Temple and Schur bounds for Cr₅ as a trigonal bipyramid without equatorial bonds

All 5 sites are Cr³⁺ (s = 3/2). H = Σ J Sᵢ·Sⱼ over 6 bonds (model values, cm⁻¹):
J = 20 on 3–4, 3–5
J = 16 on 1–4, 1–5, 2–4
J = 12 on 2–5
Bound E(S), the lowest energy of total spin S, and find the ground state's spin.

Bounds are rounded outwards (lower ones down, upper ones up), and the squared elements w and the terms of Schur's sum are rounded up. Errors and differences come from the printed numbers.

With S(…) summing spins, H is H₀ = 16 S(1,2,3)·S(4,5) plus V = −4 S₂·S₅ + 4 S₃·S₄ + 4 S₃·S₅. If S(1,3), S(1,2,3) and S(4,5) have spins a, b and c, H₀ has Kambe's levels ε = −8 b(b+1) − 8 c(c+1) + 8 S(S+1). Piece by piece,
  4 S₃·S(4,5) ≥ −4×(3/2)×(3 + 1) = −24
  −4 S₂·S₅ ≥ −4×(3/2)×(3/2) = −9
So V ≥ −24 − 9 = −33.

By Weyl, a sector's nth level is at least its nth ε − 33; ρ is this bound for n = 2. Its first Kambe state has ⟨H⟩ = η ≥ E, where each bond of V adds J × projection factors × the dot product of the groups it joins. V's squared elements w to other states follow from 6j symbols, and only nonzero ones are listed. Temple gives E ≥ η − Σw/(ρ − η) if η < ρ. The Schur complement gives E ≥ L if L < ρ and Σ w/(ε − 33 − L) ≤ η − L.

S = 3/2, 34 multiplets: (a, b, c) = (3, 9/2, 3) at ε = −264, (2, 7/2, 3) at −192, (3, 7/2, 3) at −192, (2, 7/2, 2) at −144, …
  η = −264 − 4×(1/3)×(1/2)×(−33/2) + 4×(1/3)×(1/2)×(−33/2) + 4×(1/3)×(1/2)×(−33/2) = −275, and ρ = −225.
  To (2, 7/2, 3) at −192: w = (4 + 4)²×15/64 = 15
  To (3, 7/2, 3) at −192: w = (−2×4 − 4 − 4)²×5/64 = 20
  To (3, 7/2, 2) at −144: w = (−2×4 + 4 − 4)²×15/64 = 15
  Temple: E ≥ −275 − 50/50 ≥ −276.000.
  Schur: L = −275.841 works, as 15/50.841 + 20/50.841 + 15/98.841 ≤ 0.2951 + 0.3934 + 0.1518 = 0.8403 ≤ 0.841.

S = 5/2, 36 multiplets: (a, b, c) = (3, 9/2, 3) at ε = −224, (3, 9/2, 2) at −176, (2, 7/2, 3) at −152, (3, 7/2, 3) at −152, …
  η = −224 − 4×(1/3)×(1/2)×(−14) + 4×(1/3)×(1/2)×(−14) + 4×(1/3)×(1/2)×(−14) = −700/3, between −233.3334 and −233.3333, and ρ = −209.
  To (3, 9/2, 2) at −176: w = (−4 − 4 + 4)²×55/144 < 6.112
  To (2, 7/2, 3) at −152: w = (4 + 4)²×55/96 < 36.67
  To (3, 7/2, 3) at −152: w = (−2×4 − 4 − 4)²×55/288 < 48.89
  To (3, 7/2, 2) at −104: w = (−2×4 + 4 − 4)²×55/288 < 12.23
  Temple: E ≥ −233.3334 − 103.902/24.3333 ≥ −237.604.
  Schur: L = −235.388 works, as 6.112/26.388 + 36.67/50.388 + 48.89/50.388 + 12.23/98.388 ≤ 0.2317 + 0.7278 + 0.9703 + 0.1244 = 2.0542 ≤ 2.0546.

S = 1/2, 20 multiplets: (a, b, c) = (2, 7/2, 3) at ε = −216, (3, 7/2, 3) at −216, (1, 5/2, 3) at −160, (2, 5/2, 3) at −160, …
  η = −216 − 4×(3/7)×(1/2)×(−27/2) + 4×(2/7)×(1/2)×(−27/2) + 4×(2/7)×(1/2)×(−27/2) = −1539/7, between −219.8572 and −219.8571. The lowest ε is degenerate, so Weyl's E ≥ −249 stands.

Diagonalization certifies −275.57931 ≤ E(3/2) ≤ −275.57930. Errors from that upper end, relative to η − E ≈ −275 + 275.5793 = 0.5793, with Schur and Ritz keeping the lowest Kambe states exactly:
  Weyl: ≥ −297 (3698%)
  Temple: ≥ −276.000 (73%)
  1 state: ≥ −275.841 (45%), ≤ −275 (100%)
  3 states: ≥ −275.610 (5.3%), ≤ −275.446 (23%)
  5 states: ≥ −275.5809 (0.28%), ≤ −275.5735 (1.0%)
  12 states: ≥ −275.57961 (0.054%), ≤ −275.5774 (0.33%)
  18 states: ≥ −275.57932 (<0.01%), ≤ −275.57929 (<0.01%)
Second-order perturbation theory, −275 − 15/72 − 20/72 − 15/120 ≈ −275.611, is too low by 5.5% of η − E.

For other spins Weyl gives E(7/2) ≥ −201 from (3, 9/2, 3), E(9/2) ≥ −129 from (3, 9/2, 3), E(11/2) ≥ −41 from (3, 9/2, 3), and no less for the rest. So S = 3/2 is lowest, by between −249 + 275.5793 = 26.5793 and −233.3333 + 275.57931 = 42.24601 cm⁻¹.